Ground state of 28 particles with the inverse-cube repulsion 1/r³ in a hard-walled ball

28 identical classical particles are confined to the ball ρ ≤ 1 in 3 dimensions. Each of the 378 pairs adds v = 1/r³, with r the straight-line distance. Enclose the lowest energy E₀ over all configurations.

Bounds are rounded outwards (lower ones down, upper ones up). Gaps come from the printed bounds, and shares of the gap are rounded so that they add up.

The tangent in r² at r = 1.44 gives v ≥ 0.83724 − 0.24226r² (rounded outwards). All points lie in a ball of squared radius 1, so Σ_pairs r² ≤ 784, and E₀ ≥ 126.

The best of 600 numerical descents (point group D5h), with its particles grouped by ρ, and with distances and energies from the unrounded positions:
particles | ρ | nearest r | Σv within
1 | 0 | 1 | 0
27 | 1 | 0.69 to 0.7 | 292.03
Pairs between rows add 27.00. The total, verified and rounded up, gives E₀ ≤ 319.1.

Let K(x, x′) = Σ_m K_m(ρ, ρ′) P_m(cos γ), with Legendre polynomials of the angle γ at the centre. If each K_m is a positive semidefinite form in a few functions of ρ, then Σ_ij K, with i = j included, is a sum of squares. Subtracting it and sharing the one-body terms among the pairs gives E₀ ≥ 378 min [v − 2K(x, x′) + W(x) + W(x′)] with W = −K(x, x)/27. With functions adapted to the trial configuration above, a semidefinite program picks K at sampled positions, and the minimum is then bounded rigorously on small cells that cover all positions. Its dual, the relaxed optimum, is a pair distribution that no configuration need have. The table gives its (uncertified) particle count and mean ρ in zones cut midway between the rows above, omitting zones with under 0.01 and merging neighbours whose means nearly coincide. Gaps are relative to 28a|v′(a)| = 261, with a = 0.685 the median nearest distance.
functions for m = 0, 1, … | relaxed optimum | lower bound | gap | seconds
3 1 1 1 | 28 at 1 | 230.7 | 34% | 4.5
4 2 2 1 1 1 | 28 at 1 | 293.8 | 9.7% | 3.3
5 3 2 2 2 1 1 1 | 1 at ≈0, 27 at 1 | 315.5 | 1.4% | 3.6
5 4 3 3 2 2 2 1 1 1 1 | 1 at ≈0, 27 at 1 | 316.5 | 1.0% | 3.6
6 5 4 4 3 3 3 2 2 1 2 1 1 | 1 at ≈0, 27 at 1 | 316.7 | 0.92% | 3.6

A harmonic costs nothing on a thin shell where its own sum vanishes. On the trial's largest row, the unrounded angles give Σ_ij P_m(cos γ) = 0, 0.005, 0, 0.02, 0.4, 0.02, 0.74, 5.66, 133.99, 66.9, 3.49, 10.87 for m = 1 to 12. Of the best kernel's gap of 2.4 (with shares from unrounded values), 27% is the trial's Σ_ij K, led by m = 5 (11%), m = 8 (8%) and m = 7 (5%). Passing from sampled positions to whole cells loses 9%, and the rest is pairs above the minimum.

The number n of particles with ρ < 0.5 is 1 in the trial and 1 in the best kernel's relaxed optimum. Once n is fixed, pairs with two, one or no particles there can have separate minima. For n = 1 a new kernel gives 27 × 0.7903 + 351 × 0.841 ≥ 316.5. One more kernel is made for n = 0 and one for n = 2 to 28 together (11 s in all), and each n takes the best bound from any kernel, the earlier ones included:
n | E, at least
0 | 318.8
1 | 316.7
2 | 323.1
3 | 331.2
4 to 28 | 339.6
Bounds above 319.1 rule out all but n = 0 and 1 for a ground state. In all, 316.7 ≤ E₀ ≤ 319.1, a gap of 0.92% against the tangent's 74%.